Smearing bounds for an electron gas

Point charges Z fill space on a rigid background of charge density −3/(4πr_s³), with Coulomb forces, in Hartree units. We bound the ground-state energy per particle, ε, at r_s = 1, 5, 20 and 80.

Species | Fixed share | Z | Principal masses | Statistics
A | 1 | 1 | 1, 1, 10 | Fermi, eight flavours

Bounds are rounded outwards (lower ones down, upper ones up). Gaps come from the printed numbers.

Following Lieb and Narnhofer, smear each charge over a radius R, with a share Q(y) of it within yR. By Newton's theorem that lowers the repulsion, and with the self-energies Z²α/R added the electrostatic energy is positive. Here α = (1 + ∫₀¹Q²/y² dy)/2. The background costs ZβR²/(2r_s³) more, with β = ∫₀¹y² dQ. The best R = r_s∛(Zα/β) bounds the potential energy by −cZ^(5/3)/r_s, where c = (3/2)∛(α²β).

(a) The density ∝ y³(1 + 2y³)(1 − y³) has Q = (3/2)y⁶ + y⁹ − (3/2)y¹², so Q²/y² = (9/4)y¹⁰ + 3y¹³ − (7/2)y¹⁶ − 3y¹⁹ + (9/4)y²². Then 2α = 1 + 9/44 + 3/14 − 7/34 − 3/20 + 9/92 = 698949/602140, and β = 9/8 + 9/11 − 9/7 = 405/616. So ∛(α/β) = 0.9593 and c ≤ 0.9076.

(b) The density ∝ y(1 + 2y)(1 − y²) has Q = (105/83)y⁴ + (168/83)y⁵ − (70/83)y⁶ − (120/83)y⁷, so Q²/y² = (11025/6889)y⁶ + (35280/6889)y⁷ + (13524/6889)y⁸ − (48720/6889)y⁹ − (35420/6889)y¹⁰ + (16800/6889)y¹¹ + (14400/6889)y¹². Then 2α = 1 + 1575/6889 + 4410/6889 + 4508/20667 − 4872/6889 − 3220/6889 + 1400/6889 + 14400/89557 = 342902/268671, and β = 70/83 + 120/83 − 105/166 − 280/249 = 265/498. So ∛(α/β) = 1.062 and c ≤ 0.9010.

(c) The density ∝ y²(1 + 3y²) has Q = (7/22)y⁵ + (15/22)y⁷, so Q²/y² = (49/484)y⁸ + (105/242)y¹⁰ + (225/484)y¹². Then 2α = 1 + 49/4356 + 105/2662 + 225/6292 = 169190/155727, and β = 5/22 + 35/66 = 25/33. So ∛(α/β) = 0.8951 and c ≤ 0.9104.

The uniform ball has α = β = 3/5 and c = 9/10, the best of these. Ideal Fermi seas, with the masses' geometric mean, bound the kinetic energy by 0.20353/r_s². From above, fermions take the best of a Fermi sea, a polarized one and a polarized determinant of Gaussians on a bcc lattice.

r_s | 1 | 5 | 20 | 80
ε ≥, (a) | −0.7041 | −0.1734 | −0.04488 | −0.01132
ε ≥, (b) | −0.6975 | −0.1721 | −0.04455 | −0.01124
ε ≥, (c) | −0.7069 | −0.1740 | −0.04502 | −0.01135
ε ≥, uniform balls | −0.6965 | −0.1719 | −0.04450 | −0.01122
ε ≤ | −0.0553 (sea) | −0.0709 (polarized) | −0.03077 (crystal) | −0.00944 (crystal)
best gap/(0.9/r_s) | 71% | 56% | 31% | 16%